Freezing one spin at a time: a lower bound for the undecapentaenyl cation in the Hubbard model

The neutral parent is C₁₁H₁₃, with the SMILES [CH2]C=CC=CC=CC=CC=C. Its 11 carbons, numbered in that order, have one π orbital each, and the 10 bonds are 1–2–…–11. The Hamiltonian is H = −t Σ hᵢⱼ + U Σ nᵢ↑nᵢ↓, where hᵢⱼ = Σσ (c†ᵢσ cⱼσ + h.c.) hops along a bond. Here t = 1 and U = 2, so energies are in units of t.

We bound E₀, the lowest energy of this finite lattice model with 10 π electrons, from below using only 11×11 matrices.

Bounds are rounded outwards (lower ones down, upper ones up), unless marked “about”. Gaps and percentages come from the printed numbers.

The Hückel levels are ±1.932, ±1.732, ±1.414, ±1, ±0.518 and 0, so 10 free electrons close a shell below a gap of 0.518. Minimizing the one-body part and the interaction separately gives about −13.19. From above, the best determinant found, which breaks spin symmetry with |n↑ − n↓| up to 0.43, gives −8.651 and a Lanczos vector of spin 0 over 213,444 determinants gives E₀ ≤ −9.437, a correlation energy of 0.786.

Every multiplet has a state with five electrons of each spin. Write H = H↑ + H↓, where H↑ has the up spins' one-body terms and half of the interaction. The down electrons don't move in H↑ (a Falicov–Kimball model), so its minimum is found by freezing them on five atoms, raising those by 1, and filling the lowest five levels. H↓ has the same minimum. There are 462 patterns, in 236 symmetry classes, and all were bounded in interval arithmetic in 0.02 s. These are the lowest eight and the highest two. A bond is cut if just one of its ends holds a frozen electron.

frozen on | equivalent patterns | bonds cut | moving electrons there | energy ≥
{1, 3, 5, 9, 11} | 2 | 8 | 1.20 | −4.9938
{1, 3, 5, 7, 11} | 2 | 8 | 1.22 | −4.9823
{1, 3, 5, 7, 9} | 2 | 9 | 1.27 | −4.9519
{1, 3, 5, 7, 10} | 2 | 9 | 1.32 | −4.8949
{1, 3, 5, 7, 8} | 2 | 7 | 1.30 | −4.8865
{1, 3, 7, 9, 10} | 2 | 7 | 1.31 | −4.8796
{1, 3, 5, 9, 10} | 2 | 7 | 1.32 | −4.8773
{1, 5, 7, 9, 10} | 2 | 7 | 1.32 | −4.8701
{1, 2, 3, 4, 5} | 2 | 1 | 1.80 | −4.5593
{3, 4, 5, 6, 7} | 2 | 2 | 1.85 | −4.5414

With {1, 3, 5, 9, 11} frozen, the filled levels are −1.701, −1.328, −1.058, −0.684 and −0.223, and the next is 0.751. Before rounding, the filled levels add up to the table's first energy, so E₀ ≥ 2×(−4.9938) = −9.9876. That closes 85% of the distance from −13.19 to the upper bound and leaves 70% of the correlation energy.

Nothing yet makes the frozen and the moving electrons share one density, as the two spins do at Sᶻ = 0 in any multiplet. Adding Σ wᵢ(nᵢ↑ − nᵢ↓) to H↑ and subtracting it from H↓ leaves H unchanged, and keeps the halves mirror images. A moving electron now pays wᵢ and a frozen one −wᵢ. The table gives mean densities per spin and atom for the pattern above, each rounded on its own, and tuned values of w, with w₁ = 0.

equivalent atoms | frozen | moving | trial state | w
1, 11 | 1 | 0.21 | 0.46 | 0
2, 10 | 0 | 0.68 | 0.48 | 0.07
3, 9 | 1 | 0.26 | 0.44 | 0.02
4, 8 | 0 | 0.67 | 0.47 | 0.07
5, 7 | 1/2 | 0.36 | 0.43 | 0.05
6 | 0 | 0.64 | 0.47 | 0.07

lowest patterns now | bonds cut | filled levels' sum ≥ | Σw over the pattern | energy ≥
{1, 3, 5, 6, 8} | 7 | −4.6372 | 0.21 | −4.8472
{1, 3, 5, 8, 10} | 9 | −4.6371 | 0.21 | −4.8471
{1, 5, 7, 8, 10} | 7 | −4.6051 | 0.24 | −4.8451
{2, 4, 5, 7, 9} | 8 | −4.5851 | 0.26 | −4.8451
{1, 3, 4, 6, 8} | 7 | −4.6144 | 0.23 | −4.8444
{1, 3, 5, 7, 10} | 9 | −4.6538 | 0.19 | −4.8438

So E₀ ≥ 2×(−4.8472) = −9.6944, and the gap shrinks by 53%, to 33% of the correlation energy. For other U and electron numbers N the same steps give:

U | N | a lowest pattern at w = 0 | bonds cut | E₀ ≥ | with tuned w | E₀ ≤ (determinant)
−4 | 10 | {2, 4, 6, 8, 10} | 10 | −26.896 | −26.573 | −24.717
0.5 | 10 | {1, 3, 5, 9, 11} | 8 | −12.218 | −12.128 | −12.047
4 | 10 | {1, 3, 5, 9, 11} | 8 | −8.098 | −7.698 | −5.544
8 | 10 | {1, 3, 5, 9, 11} | 8 | −6.120 | −5.783 | −3.420
16 | 10 | {1, 3, 5, 9, 11} | 8 | −4.631 | −4.437 | −2.493
2 | 8 | {1, 3, 6, 11} | 6 | −10.341 | −10.046 | −9.197
2 | 12 | {2, 4, 5, 6, 8, 10} | 8 | −7.988 | −7.695 | −6.651